Gap of an XYZ ferromagnet at its factorizing field on the cubic lattice with a site on every edge

Spins ½ sit on the cubic lattice with a site on every edge (each corner site has 6 neighbours; each edge site has 2 neighbours). H sums a term h over the bonds: P + 3Q, where P projects on 2|↑↑⟩ − 3|↓↓⟩ and Q on the singlet. Bound the least nonzero level Δ in the limit of large tori.

All bounds are rounded outwards (lower ones down, upper ones up). The percentage width comes from the printed bounds.

In Pauli matrices, h = 1 − (51/52)XX′ − (27/52)YY′ − (1/2)ZZ′ − (5/52)(Z + Z′). The two uniform products of |↑⟩ ± (√6/3)|↓⟩ have zero energy, and overlap by 1/5 per site.

Upper bounds. Call one ground state's spin 0 and the orthogonal spin 1. Then h gives 01 the energy 51/26 and 11 the energy 1/13, with amplitude −27/26 for 01 ↔ 10 and −√6/13 for 01 ↔ 11. Waves of a few flips become orthogonal to both ground states on large tori. One flip spread evenly over all sites costs 3 × 12/13 = 36/13. The normalized uniform waves of one flip on corner sites, one flip on edge sites and two on bonds have the matrix [[153/13,−27√3/13,−6/13], [−27√3/13,51/13,−2√3/13], [−6/13,−2√3/13,154/13]], whose lowest level gives Δ ≤ 2.51. The best one-flip Bloch wave found gives Δ ≤ 2.53. Bloch waves of all configurations within 1, 2 moves of one flip (10, 46 per cell, 0.05 s) give 2.51, 2.50, and 99.5% of the best one's weight is on single flips. Allowing up to 4 moves gains nothing in the first 3 digits.

Lower bounds come from H² ≥ γH. In H², products of disjoint bonds are ≥ 0, and adjacent ones obey {h,h′} ≥ −c(h + h′), with c set by the worse parity sector of three spins:
on ↓↑↑, ↑↓↑, ↑↑↓, ↓↓↓: h + h′ = [[47,−39,0,−12], [−39,78,−39,0], [0,−39,47,−12], [−12,0,−12,36]]/26, {h,h′} = [[624,−1833,1665,−684], [−1833,3042,−1833,936], [1665,−1833,624,−684], [−684,936,−684,648]]/676, c = 0.8519 ≤ 0.852
Also h ≤ h² ≤ 3h. So each bond is left with γ = 1 − 6 × 0.852 ≈ −4.1, which proves nothing.

Knabe's argument squares the star of bonds at each site, which counts each adjacent pair once and each h² twice. The star of 6 at corner sites has gap ≥ 1.314 and the star of 2 at edge sites has gap ≥ 1.01 (a root of 26x² − 151x + 126). Then each bond is left with γ = 1.314 + 1.01 − 3 ≈ −0.68, which proves nothing.
The octagons of bonds have gap ≥ 1.716. Square each instead, with weight 1/4 so that no product is overcounted, correct the count of h², and pay c for the adjacent pairs left over. Then each bond is left with γ = 1 × 1.716 − 4 × 0.852 ≈ −1.7, which proves nothing.

A semidefinite program instead splits H² − γH, sharing out its nearby products and each P and Q among clusters so that every cluster's operator is ≥ 0:
clusters added | shapes so far | unknown weights | Δ ≥ | seconds
three connected sites | 2 | 4 | fails (≈ −2.5) | 0.01
a site with its neighbours and all their mutual bonds | 3 | 7 | 1.04 | 0.09
loops of 8 sites | 4 | 15 | 1.82 | 0.6
all connected sets of 4 | 6 | 27 | 1.82 | 0.6
all connected sets of 5 | 12 | 72 | 2.22 | 0.8
Without the products of disjoint bonds, the last row would give 1.05.

So 2.22 ≤ Δ ≤ 2.50, a width of 11% of the upper bound.